Dicke model of 4 qubits

N = 4 qubits with Pauli matrices X, Y, Z couple to an untruncated mode through q = a + a† and y = ΣXᵢ/√N. In units of a's quantum,
H = a†a + ΣZᵢ + 0.2qy.
Enclose the ground energy E over all spin sectors, and ⟨q²⟩.

Bounds and percentage ranges are rounded outwards (lower ends down, upper ends up). Gaps and percentage errors come from the printed numbers.

With |A|² = A†A, a†a = |a − a†|²/4 + q²/4 − 1/2, so the commuting coordinates x = (q, y) have the potential xᵀKx/4, with K = [1, 0.4; 0.4, 0]. The qubits' splitting is Δ = 2. If their total spin were an oscillator (Holstein–Primakoff), the squared frequencies would be the eigenvalues of diag(1, 2)(K + diag(0, 2)), so z² − 5z + 3.68 = 0 and z ≈ 0.897, 4.10. The unrounded roots estimate E as (Σ√z − 3)/2 − 4 ≈ −4.013674. A product state with ⟨X⟩ = 0, and each mode in its best Gaussian state, gives E ≤ −4.000000. Ritz's method on 405 permutation-symmetric states about it gives E ≤ −4.013616, a gain of C ≈ 0.0136.

From below, subtract |A|²/4 for one operator A on each mode and each qubit, as if the ground state were a Gaussian in x.
For a: A = (a − a†) + 0.981q + 0.135y. Its commutator leaves (0.981 − 1)/2 = −0.0095.
For a qubit: A = −icY + 1.418(X − y/√4) + (0.19q + 1.411y)/√4. Its own X has the weight 1.418 + (1.411 − 1.418)/4 = 1.41625, so c = 2/1.41625 ≈ 1.41218 makes the commutator supply Z. In the sum over the group, Σ(X − y/√N)² = N − y² and its cross terms cancel, so the group costs 4(c² + 1.418²)/4 ≤ 4.004977.
Let W's rows be the linear forms in x that end each A. What is left of K is
K + diag(0, 1.418²) − WᵀW = [0.001539, −0.000525; −0.000525, 0.001578].
That is positive semidefinite, with the nonzero pivots 0.0015, 0.0014, so E ≥ −0.0095 − 4.004977 = −4.014477.

With more digits, and with parts of W left out:
restriction | lower bound | gap/C | time
no x in the mode's A (adiabatic) | −4.501 | 36 | 10 ms
W diagonal | −4.216 | 15 | 10 ms
no q in the qubits' A | −4.041 | 2.0 | 10 ms
no y in the mode's A | −4.0204 | 0.50 | 10 ms
no restriction | −4.013639 | 0.0017 | 10 ms
The oscillator estimate is too low by 0.25% to 0.43% of C.

Re-optimized squares give H + 0.01q² ≥ −4.003373 and H − 0.01q² ≥ −4.024131. Subtracting E ≤ −4.013616 and dividing shows 1.0243 ≤ ⟨q²⟩ ≤ 1.0515 in the ground state, where a's vacuum has 1.

With one thing changed, and C taken afresh in each row:
change | product state's energy (⟨X⟩ = 0) | oscillator estimate | E | gap/C
mode–qubit couplings × 0.25 | −4.0000000 | −4.0008346 | [−4.0008348, −4.0008344] | 4.8e-4
× 0.5 | −4.0000000 | −4.0033539 | [−4.0033521, −4.0033505] | 4.8e-4
× 0.75 | −4.0000000 | −4.0076056 | [−4.0075952, −4.0075882] | 9.2e-4
× 1.5 | −4.00000 | −4.03182 | [−4.03163, −4.03149] | 0.0044
× 2 | −4.00000 | −4.05965 | [−4.05887, −4.05836] | 0.0087
each N × 4 | −16.0000000 | −16.0136736 | [−16.0136652, −16.0136591] | 4.5e-4
each N × 20 | −80.0000000 | −80.0136736 | [−80.0136726, −80.0136706] | 1.5e-4